An electron in a layer with a Coulomb-like wall potential and an electric field: Temple and Lehmann bounds

In effective atomic units, H = −½ d²/dz² + 1/z + z acts in the 1D continuum region 0 < z < 2, with ψ = 0 on both walls. The electric force is 1, towards the left wall. Enclose E, the lowest level.

Bounds, including intermediate ones, are rounded outwards (lower ones down, upper ones up). Gaps and percentages come from the printed numbers.

If E < ρ ≤ E₂, the second level, then (H − E)(H − ρ) ≥ 0. That gives Temple's E ≥ ⟨H⟩ − variance/(ρ − ⟨H⟩) whenever ⟨H⟩ < ρ. Since 1/z + z ≥ 2, and the second level without it is at least 4.934, E₂ ≥ 6.934. Rounding down, take ρ = 6.9.

Put z = 2x and write ψ = f(x). On 0 < x < 1,
  Hf = [−x f″ + (4 + 16x²)f]/(8x).
The measure is dx, and f needs f(0) = 0 and f(1) = 0. The first three basis functions are
  f₁ = x − x²,  Hf₁ = 3/4 − ½x + 2x² − 2x³
  f₂ = x² − x³,  Hf₂ = −1/4 + (5/4)x − ½x² + 2x³ − 2x⁴
  f₃ = x³ − x⁴,  Hf₃ = −(3/4)x + 2x² − ½x³ + 2x⁴ − 2x⁵
i, j | ⟨fᵢ, fⱼ⟩ | ⟨fᵢ, Hfⱼ⟩ | ⟨Hfᵢ, Hfⱼ⟩
1, 1 | 1/30 | 7/60 | 257/560
1, 2 | 1/60 | 19/336 | 211/1120
2, 2 | 1/105 | 31/840 | 89/504
1, 3 | 1/105 | 11/336 | 319/2520
2, 3 | 1/168 | 127/5040 | 1459/10080
3, 3 | 1/252 | 97/5040 | 2617/18480

Alone, f₁ has ⟨H⟩ = 7/2 ≈ 3.5000 and variance 1.518. Subtracting 1.518/3.4 ≈ 0.4465 gives E ≥ 3.053.
The 2×2 secular equation 112ε² − 1288ε + 3127 = 0 has roots 3.4823 and 8.0178 (rounded up), so E ≤ 3.4823. Lehmann's vector, which maximizes the Temple bound, is near
  f = f₁ + f₂ = x − x³,
  Hf = 1/2 + (3/4)x + (3/2)x² − 2x⁴,
with ⟨H⟩ = 7/2 ≈ 3.500 and variance 1.036. Subtracting 1.036/3.4 ≈ 0.305 gives E ≥ 3.195.
The 3×3 secular equation 96ε³ − 2640ε² + 20224ε − 42173 = 0 has roots 3.4282, 7.9470 and 16.125 (rounded up), so E ≤ 3.4282. Lehmann's vector is near
  f = 3f₁ + 10f₂ − 8f₃ = 3x + 7x² − 18x³ + 8x⁴,
  Hf = −1/4 + 17x − 15x² + 18x³ − 36x⁴ + 16x⁵,
with ⟨H⟩ = 2370/691 ≈ 3.429812 and variance 0.01670. Subtracting 0.01670/3.470 ≈ 0.004813 gives E ≥ 3.42499.

More polynomials close the gap, which is given relative to Δ = E₂ − E ≈ 4.02:
functions | Ritz upper | Temple with Ritz's vector | Lehmann lower | gap/Δ | seconds
1 | 3.51 | 3.05 | 3.05 | 0.11 | 0.002
2 | 3.49 | 3.15 | 3.19 | 0.075 | 0.002
3 | 3.4282 | 3.4203 | 3.4250 | 8.0e-4 | 0.003
4 | 3.4281 | 3.4209 | 3.4250 | 7.7e-4 | 0.004
6 | 3.4277200 | 3.4277059 | 3.4277144 | 1.4e-6 | 0.006
8 | 3.42771970420 | 3.42771970189 | 3.42771970341 | 2.0e-10 | 0.01

The lower bound that each floor gives, with three functions (the last is min Hψ/ψ for a polynomial with one node):
floor | ρ | Lehmann
potential's minimum | 6.934 | 3.42506
local energy | 7.44 | 3.42569
At ρ = 6.9, raising the lower bound from 3.4250 to 3.42771970341 closes 85% of the 3-function gap.

Local-energy bounds on the same level with ∂ψ/∂z = −σψ at z = 2:
σ | lower | upper
0 | 2.5296 | 2.5297
0.5 | 2.7215 | 2.7216
5 | 3.2121 | 3.2122
∞ (ψ = 0) | 3.4277 | 3.4278